Bound states of a tree with three attractive vertices and three leads

The wires are AB, CD, DG, GH of length 1; BC, CE, DF, HI of length 2. Half-infinite leads start at A, C and E. A continuous ψ has the energy ∫ψ′² + Σαψ(vertex)², with α = −1/2 at B, D and E; α = 0 at C; α = 1 at G, H and I; α = 2 at A; α = 3 at F. Count the levels λ = −κ² below the continuum, and bound them.

Bounds on λ and κ are rounded outwards (lower ones down, upper ones up), and for the supersolution κ coth κℓ is rounded down and κ/sinh κℓ up. Percentages and factors come from the printed bounds, and are rounded up.

For given vertex values, named after the vertices, the least energy is approached with ψ linear on the wires and nearly constant on the leads:

3A² + B² + 2C² + 2D² + 7F²/2 + 3G² + 5H²/2 + 3I²/2 − 2AB − BC − 2CD − CE − DF − 2DG − 2GH − HI
= 3(A − B/3)² + (2/3)(B − 3C/4)² + (7/2)(F − D/7)² + (3/2)(I − H/3)² + (7/3)(H − 3G/7)² + (18/7)(G − 7D/18)² + (97/63)(D − 63C/97)² + (757/776)(C − 388E/757)² − (194/757)E².

With one negative square, there is exactly one negative level.

Cutting every wire at its midpoint lowers all levels, and forcing ψ = 0 at a vertex's neighbours raises the lowest. Either way, each attractive vertex is left at the centre of a star, whose κ solves one equation.

vertex | cut star | pinned star
B | κ[tanh(κ/2) + tanh(κ)] = 1/2, κ ≤ 0.602 | unbound: Σ1/ℓ = 3/2 ≥ 1/2
D | κ[2 tanh(κ/2) + tanh(κ)] = 1/2, κ ≤ 0.514 | unbound: Σ1/ℓ = 5/2 ≥ 1/2
E | κ[1 + tanh(κ)] = 1/2, κ ≤ 0.37 | unbound: Σ1/ℓ = 1/2 ≥ 1/2

So λ₁ ≥ −0.363. No pinned star binds, though the network does.

For given vertex values, the least energy plus κ²∫ψ² is a quadratic form. Its matrix Q has the diagonal α + κ×(leads) + Σκ coth κℓ and the off-diagonals −κ/sinh κℓ. At κ = 0.18, (κ coth κℓ, κ/sinh κℓ) is (1.010, 0.995) for ℓ = 1; (0.521, 0.490) for ℓ = 2. Rounded down and applied to (5, 15, 21, 14, 52, 2, 6, 3, 1), Q gives

A: 3.190×5 − 0.995×15 = 1.025
B: 1.031×15 − 0.995×5 − 0.490×21 = 0.2
C: 2.232×21 − 0.490×(15 + 52) − 0.995×14 = 0.112
D: 2.041×14 − 0.995×(21 + 6) − 0.490×2 = 0.729
E: 0.201×52 − 0.490×21 = 0.162
F: 3.521×2 − 0.490×14 = 0.182
G: 3.020×6 − 0.995×(14 + 3) = 1.205
H: 2.531×3 − 0.995×6 − 0.490×1 = 1.133
I: 1.521×1 − 0.490×3 = 0.051

Such a positive vector with no negative row (a supersolution) makes Q positive semidefinite, so λ₁ ≥ −0.0324. In general Q has one negative pivot for each level below −κ². Take the pivots from A to I.

At κ = 0.172 they are 3.18, 0.718, 1.89, 1.51, 0.020, 3.01, 0.563, 0.772, 1.21, and at 0.171 the negative one is H's −0.052, so −0.02959 ≤ λ₁ ≤ −0.02924.

Against that upper bound, κ² of the deepest cut star overstates the binding energy by at most a factor of 13, and the supersolution, with κ set just above the numerical ground state's, overstates it by at most 11%.

With R the inverse of the zero-energy form's matrix, changing one α by −1/Rᵥᵥ makes that form singular, and a level passes through zero.

vertex | α | Rᵥᵥ | the count becomes
A | 2 | 1/2 | 2 for α < 0
B | −1/2 | 3/2 | 2 for α < −7/6 ≈ −1.17
C | 0 | 0 | 1 for every α
D | −1/2 | 63/97 | 2 for α < −257/126 ≈ −2.04
E | −1/2 | −757/194 | 0 for α ≥ about −0.244
F | 3 | 29/97 | 2 for α < −10/29 ≈ −0.345
G | 1 | 189/388 | 2 for α < −199/189 ≈ −1.05
H | 1 | 201/388 | 2 for α < −187/201 ≈ −0.930
I | 1 | 281/388 | 2 for α < −107/281 ≈ −0.381